# Onsager's bound, improved by the squares of the random-phase approximation: two C–C σ bonds of malonaldehyde enol with its O1–C2–C3–C4 dihedral at 30°

Malonaldehyde enol (C₃H₄O₂, SMILES O=C/C=C\O, with its heavy atoms numbered from the left), turned about its C2–C3 bond so that the dihedral O1–C2–C3–C4 is 30° (from 180°). Bond lengths in Å: C2–C3 1.45; C3–C4 1.34. We keep 4 electrons in 4 localized RHF/6-31G orbitals, and freeze the other 34. Filled in the mean field: 1 = σ(C3–C4), 2 = σ(C2–C3). Empty: 3 = σ*(C2–C3), 4 = σ*(C3–C4). The exchange integrals (pq|pq) listed below are rounded up, to keep the repulsion positive.

H = Σ h_pq E_pq + ½ Σ (pq|rs) (E_pq E_rs − δ_qr E_ps), where E_pq = a†_p↑ a_q↑ + a†_p↓ a_q↓. It is defined by these rounded integrals, in units of 10 millihartree, with h_pq = h_qp and (pq|rs) = (qp|rs) = (rs|pq). Any others are zero.
h11 = −249, h22 = −237, h33 = −128, h44 = −120, h12 = −15, h13 = 4, h14 = −15, h23 = 17, h24 = −4, h34 = 6
(11|11) = 76, (11|22) = 41, (11|33) = 42, (11|44) = 68, (22|22) = 72, (22|33) = 66, (22|44) = 43, (33|33) = 65, (33|44) = 44, (44|44) = 67
(12|12) = 2, (13|13) = 2, (14|14) = 15, (23|23) = 16, (24|24) = 2, (34|34) = 3
(11|12) = 1, (11|13) = 1, (11|14) = −1, (11|23) = −10, (11|24) = 3, (22|12) = 1, (22|13) = −3, (22|14) = 9, (22|23) = 1, (22|24) = −1, (33|12) = 1, (33|13) = −2, (33|14) = 9, (33|24) = −1, (44|13) = 1, (44|23) = −10, (44|24) = 2
(12|13) = −1, (12|14) = 1, (12|23) = −1, (12|24) = 1, (12|34) = −1, (13|14) = −1, (13|23) = −1, (13|24) = −1, (13|34) = 2, (14|23) = −4, (14|24) = −1, (14|34) = 1, (23|34) = −1, (24|34) = −2

Proved bounds are rounded outwards, the gaps between them come from the printed numbers, and a number after “at most” is rounded up. Means, estimates and other approximate numbers below are rounded one at a time, so a list of them can miss its exact total in the last digit, and one that shows as zero may just be small. The bounds and gains that are used to compare choices come from unrounded coefficients, so a proof with rounded ones can differ from them. Choices that are combined are tuned again together, so their gains do not simply add.

The aim is to bound the lowest energy E of 4 electrons from below, by writing H as nonnegative operators plus a one-electron operator. Write E12 for E_pq with p = 1 and q = 2, n1 = E11, T12 = E12 + E21 and |A|² = A†A.

## The repulsion as a sum of squares

Measure the densities from their mean-field values: δn1 = n1 − 2, δn2 = n2 − 2, δn3 = n3 and δn4 = n4. Let X_pq be δn_p for p = q and T_pq for p < q, and W = ½ Σ (pq|rs) X_pq X_rs, summed over p ≤ q and r ≤ s. Then H − W = Σ h_pq E_pq + J − S. Here J is the mean field's Hartree potential less its Hartree energy, and S = ½ Σ (pr|rq) E_pq is the self-interaction:
J = −460 + 234 n1 + 226 n2 + 216 n3 + 222 n4 + 4 T12 − 4 T13 + 16 T14 − 18 T23 + 4 T24
S = 47.5 n1 + 46 n2 + 43 n3 + 43.5 n4 − 0.5 T13 + T14 − T23 + 0.5 T24 − 0.5 T34

Completing the square in each X in turn (a Cholesky factorization) writes W as a sum of squares of Hermitian operators, whose weights are all positive: δn1 38, δn2 25, δn3 2.1, δn4 2.6, T12 0.90, T13 0.59, T14 6.2, T23 4.8, T24 0.37, T34 0.0019. Dropping W, as Onsager did, leaves
H ≥ −460 − 62.5 n1 − 57 n2 + 45 n3 + 58.5 n4 − 11 T12 + 0.5 T13 − 0.5 T24 + 6.5 T34
A one-electron operator is least when the lowest eigenvectors of its matrix are filled with two electrons each. Its eigenvalues, rounded down, are −71.1, −48.42, 42.38 and 61.12, so E ≥ −460 − 2·71.1 − 2·48.42 = −699.04. Here and below, weights and slacks are shown rounded, but the weights' signs and the bounds on the eigenvalues were checked in exact arithmetic.

## A trial state

H is small enough to diagonalize numerically, so we use the ground state and its energy to choose a short trial state, allowing up to seven configurations and 26 determinants in all. For an upper bound, mix these configurations, where |↑↓20⟩ means a†_1↑ a†_2↓ a†_3↑ a†_3↓ acting on the vacuum, and so on:
φ1 = |2200⟩
φ2 = |2020⟩
φ3 = |0202⟩
φ4 = |↑↑↓↓⟩ − 2|↑↓↑↓⟩ + |↑↓↓↑⟩ + |↓↑↑↓⟩ − 2|↓↑↓↑⟩ + |↓↓↑↑⟩
φ5 = |↑↓20⟩ − |↓↑20⟩
φ6 = |↑↓02⟩ − |↓↑02⟩
The determinant |2200⟩ has the energy −2·249 − 2·237 + 76 + 72 + 4·41 − 2·2 = −664. By the Slater–Condon rules, the lower triangle of ⟨φi|H + 664|φj⟩ is
φ1: 0
φ2: 16, 215
φ3: 15, 0, 257
φ4: −24, −18, −18, 2976
φ5: 2, −22, 0, −36, 456
φ6: 2, 0, −26, −42, 6, 506
Take ψ = 200 φ1 − 15 φ2 − 12 φ3 + φ4 − φ5 − φ6. Then ⟨ψ|H + 664|ψ⟩ = −90023 and ⟨ψ|ψ⟩ = 40385, so E ≤ −664 − 90023/40385 ≤ −666.22.

## Where the slack is

Dropping W treats every X as if it could stay at zero. But in |2200⟩ a transition density T_ia, from an orbital i to an emptier orbital a, has ⟨T_ia²⟩ = n_i − n_a, so the loss should be near ½ Σ (n_i − n_a)(ia|ia) = 2 + 15 + 16 + 2 = 35. The bounds are in fact about 32.82 apart, of which ⟨W⟩ in ψ is 30.71, and 2.10 is the one-electron operator's mean in ψ above its minimum. Rounding accounts for the remaining 0.01.

## Squares that nearly vanish on the ground state

The de-excitation E_ia gives zero on the mean-field state, so a square built around it wastes little. With a little T_ia added, w E_ia + c T_ia = (w + c) E_ia + c E_ai has the form of an annihilation operator of the random-phase approximation. For any C = Σ c_pq X_pq and w > 0,
|w E_ia + C|²/w = w E_ai E_ia + ½ (T_ia C + C T_ia) + C²/w + ½ [E_ai − E_ia, C].
The two middle terms come out of W. The commutator is a one-electron operator, by [E_pq, E_rs] = δ_qr E_ps − δ_ps E_rq. The first term has to be paid for by the gap between the two orbitals' levels, which are the coefficients of n_i and n_a in the bound on H above. The operator E_ai E_ia is at most 2, and vanishes if a is empty or i is full, so for any split w = u + v with u, v ≥ 0,
2u (2 − n_i) + 2v n_a − w E_ai E_ia ≥ 0.
Subtracting this from H raises level i by 2u and lowers level a by 2v. For an estimate take C = c T_ia alone. It uses up the term ½ K T_ia² of W, where K = (ia|ia), when c + c²/w = K/2, and its commutator c (n_a − n_i) then gains c for each electron that i has more than a. The levels meet when 2w + 2c reaches their gap Δ, which gives c = KΔ/(2K + 2Δ).

| excitation i → a | K | Δ | c | w | estimated gain |
| --- | --- | --- | --- | --- | --- |
| 1 → 3 | 2 | 107.5 | 1.0 | 52.8 | 2.0 |
| 1 → 4 | 15 | 121 | 6.67 | 53.8 | 13.3 |
| 2 → 3 | 16 | 102 | 6.9 | 44.1 | 13.8 |
| 2 → 4 | 2 | 115.5 | 1.0 | 56.8 | 2.0 |

Excitations that share an orbital have to share its distance from the Fermi level, so begin with the best set that share none, leaving out any that gains under a tenth as much as the largest. That is 1 → 4 and 2 → 3, for an estimated gain of 27.1. Once T_ia² is used up, W can stay positive only if its other terms with T_ia go too. So each further X_pq enters C with about (ia|pq)/(1 + 2c/w), less whatever any other squares already take of that coupling. Since all the levels have to fit around one Fermi level, we take w and its split into u and v from a numerical optimization of every coefficient, and then tune them to suit this rule for C.

For 1 → 4 take u = 19 and v = 22:
76 − 38 n1 + 44 n4 − 41 E41E14 ≥ 0
|41 E14 + C14|²/41 ≥ 0, with C14 = 6.43 T14 − 1.19 δn1 + 6.92 δn2 + 6.87 δn3 − 0.43 δn4 + 0.72 T12 − 0.81 T13 − 1.57 T23 − 0.76 T24 + 0.72 T34
½ [E41 − E14, C14] = −6.43 n1 + 6.43 n4 + 0.38 T12 − 0.36 T13 − 0.38 T14 + 0.36 T24 − 0.405 T34

For 2 → 3 take u = 20 and v = 17:
80 − 40 n2 + 34 n3 − 37 E32E23 ≥ 0
|37 E23 + C23|²/37 ≥ 0, with C23 = 6.71 T23 − 7.4 δn1 + 1.12 δn2 + 0.39 δn3 − 7.36 δn4 − 0.69 T12 − 0.78 T13 − 1.42 T14 − 0.04 T24 − 0.69 T34
½ [E32 − E23, C23] = −6.71 n2 + 6.71 n3 + 0.39 T12 − 0.345 T13 + 0.365 T23 + 0.345 T24 − 0.02 T34

Subtract all these nonnegative operators from H. An exact Cholesky factorization confirms that what remains of W is still a sum of squares. Its terms in the T_ia² are roughly
0.97 T13² + 0.0071 T14² + 0.013 T23² + 0.99 T24²
Dropping it leaves
H ≥ −616 − 18.07 n1 − 10.29 n2 + 4.29 n3 + 8.07 n4 − 11.77 T12 + 1.205 T13 + 0.38 T14 − 0.365 T23 − 1.205 T24 + 6.925 T34
Its eigenvalues, rounded down, are −26.61, −1.95, −0.97 and 13.51, so E ≥ −616 − 2·26.61 − 2·1.95 = −673.12.

The lower bound is at most 6.90 below the upper bound. Evaluating each nonnegative part in ψ shows where that slack lies.

| part | slack |
| --- | --- |
| the bound on E41E14 | 0.30 |
| the square for 1 → 4 | 0.70 |
| the bound on E32E23 | 0.42 |
| the square for 2 → 3 | 0.68 |
| what remains of W | 4.05 |
| the one-electron part | 0.74 |
| rounding of the total and of the rows above | 0.01 |

## What to add next

- A square for another excitation takes its exchange integral out of W, but competes for the same gaps.
- The bound on E_ai E_ia is loose when both electrons have moved from i to a. Squares of pair operators can put that slack to use. A plain square leaves a loss of K − 2c = K²/(K + Δ), which is roughly twice the pair's true correlation energy, so they should win back about half of that.
- Any sum q of the δn is an integer, so q(q + 1) ≥ 0 and q(q − 1) ≥ 0. Subtracting a multiple of the first spends some of W to lower those orbitals' levels, and of the second to raise them, which can leave more room for u and v.
- A leftover term in T_ia lets the one-electron part mix i and a without paying any repulsion. Centring the squares on another density adds that density's potential, which can cancel the term.

With every coefficient optimized numerically, the inequalities used so far would give about −673.02. The table has a selection of candidates. The last column is how much each candidate would add to that, optimized in the same way (computed, not proved).

| candidate | evidence | gain |
| --- | --- | --- |
| a square for 1 → 3 | what remains of W's T13² term is 1.9 in ψ, and level 3 is now 22.4 above level 1 | 1.39 |
| a square for 2 → 4 | what remains of W's T24² term is 2.0 in ψ, and level 4 is now 18.4 above level 2 | 1.35 |
| pair squares for 1 → 4 | ½ K²/(K + Δ) ≈ 0.83 | 0.82 |
| pair squares for 2 → 3 | ½ K²/(K + Δ) ≈ 1.08 | 0.97 |
| a downward shift of levels 2 and 3 | now at −10.3 and 4.3 | 0.00 |
| an upward shift of levels 2 and 3 | now at −10.3 and 4.3 | 0.00 |
| new centres | T24 has the coefficient −1.2, and level 4 is now 18.4 above level 2 | 0.22 |

Go through the best candidates in order of gain, keeping each that still adds enough to those already kept, up to three now and two more in a second and last round. What counts as enough is set afresh in each round, from its best gain and the distance to the upper bound. Take a square for 1 → 3, a square for 2 → 4 and pair squares for 2 → 3, for a bound of about −668.93.

After that the others would add: pair squares for 1 → 4, 0.91; a downward shift of levels 2 and 3, 0.00; an upward shift of levels 2 and 3, 0.00; new centres, 0.09.

Take pair squares for 1 → 4 as well, for a bound of about −668.02.

## The improved proof

Start again from Onsager's form of H, with new weights and with operators D in place of the C. The weights are found as before, and the D follow the same rule as the C. With that rule and the rounding, the proof can fall short of the optimized bound.

With the pair operator P_p = a_p↓ a_p↑, the bound on E_ai E_ia still holds after subtracting 2u |P_i†|² + 2v |P_a|². Put in their place 2u |P_i† + t P_a†|² + 2v |P_a + t P_i|², which nearly vanish if −t is near the amplitude for moving the pair from i to a. Since 2 (P_a†P_i + P_i†P_a) = T_ia² − 2 E_ai E_ia + n_a − n_i, 2|P_i|² ≤ n_i and 2|P_a†|² ≤ 2 − n_a, that gives
2u (2 − n_i) + 2v n_a + ½ s (T_ia² + n_a − n_i) + u t² (2 − n_a) + v t² n_i − w E_ai E_ia ≥ 0,
where s = 2 (u + v) t and w = u + v + s. We round u t² and v t² up.

For 1 → 4 take u = 15, v = 17 and s = 5.9, so that t ≈ 0.09:
60.26 − 32.8 n1 + 36.82 n4 + 2.95 T14² − 37.9 E41E14 ≥ 0
|37.9 E14 + D14|²/37.9 ≥ 0, with D14 = 4.03 T14 − 1.3 δn1 + 7.4 δn2 + 7.4 δn3 − 0.5 δn4 + 0.8 T12 − 0.76 T13 − 1.62 T23 − 0.73 T24 + 0.8 T34
½ [E41 − E14, D14] = −4.03 n1 + 4.03 n4 + 0.365 T12 − 0.4 T13 − 0.4 T14 + 0.4 T24 − 0.38 T34

For 2 → 3 take u = 18, v = 15 and s = 6.3, so that t ≈ 0.10:
72.34 − 39.01 n2 + 32.98 n3 + 3.15 T23² − 39.3 E32E23 ≥ 0
|39.3 E23 + D23|²/39.3 ≥ 0, with D23 = 4.3 T23 − 8.3 δn1 + 1.3 δn2 + 0.5 δn3 − 8.2 δn4 − 0.8 T12 − 0.75 T13 − 1.68 T14 − 0.06 T24 − 0.7 T34
½ [E32 − E23, D23] = −4.3 n2 + 4.3 n3 + 0.375 T12 − 0.4 T13 + 0.4 T23 + 0.35 T24 − 0.03 T34

For 1 → 3 take u = 6.2 and v = 0:
24.8 − 12.4 n1 − 6.2 E31E13 ≥ 0
|6.2 E13 + D13|²/6.2 ≥ 0, with D13 = 0.83 T13 + 0.7 δn1 − 2.2 δn2 − 1.4 δn3 + 0.7 δn4 − 0.7 T12 − 0.12 T14 − 0.12 T23 − 0.43 T24 + 1.4 T34
½ [E31 − E13, D13] = −0.83 n1 + 0.83 n3 + 0.06 T12 + 1.05 T13 − 0.7 T14 − 0.35 T23 − 0.06 T34

For 2 → 4 take u = 0 and v = 5.5:
11 n4 − 5.5 E42E24 ≥ 0
|5.5 E24 + D24|²/5.5 ≥ 0, with D24 = 0.82 T24 + 2.3 δn1 − 0.8 δn2 − 0.7 δn3 + 1.6 δn4 + 0.7 T12 − 0.38 T13 − 0.11 T14 − 0.01 T23 − 1.4 T34
½ [E42 − E24, D24] = −0.82 n2 + 0.82 n4 + 0.055 T12 + 0.35 T14 + 0.7 T23 − 1.2 T24 − 0.005 T34

Subtract all these nonnegative operators from H. An exact Cholesky factorization confirms that what remains of W is still a sum of squares. Its terms in the T_ia² are roughly
0.0031 T13² + 0.015 T14² + 0.0079 T23² + 0.014 T24²
Dropping it leaves
H ≥ −617.4 − 12.44 n1 − 12.87 n2 + 6.89 n3 + 5.83 n4 − 11.855 T12 + 0.25 T13 + 0.75 T14 − 0.75 T23 − 0.05 T24 + 6.975 T34
Its eigenvalues, rounded down, are −24.53, −0.88, −0.61 and 13.41, so E ≥ −617.4 − 2·24.53 − 2·0.88 = −668.22.

The lower bound is at most 2.00 below the upper bound. Evaluating each nonnegative part in ψ shows where that slack lies.

| part | slack |
| --- | --- |
| the bound on E41E14 | 0.09 |
| the square for 1 → 4 | 0.21 |
| the bound on E32E23 | 0.06 |
| the square for 2 → 3 | 0.12 |
| the bound on E31E13 | 0.09 |
| the square for 1 → 3 | 0.29 |
| the bound on E42E24 | 0.08 |
| the square for 2 → 4 | 0.30 |
| what remains of W | 0.21 |
| the one-electron part | 0.54 |
| rounding of the total and of the rows above | 0.01 |

## Result

So −668.22 ≤ E ≤ −666.22 is proved for this Hamiltonian. The window is 2.00 wide (about 20 millihartree), against the 2.22 by which the upper bound lies below the mean-field determinant. Diagonalizing in floating point gives E ≈ −666.31, which isn't part of the proof.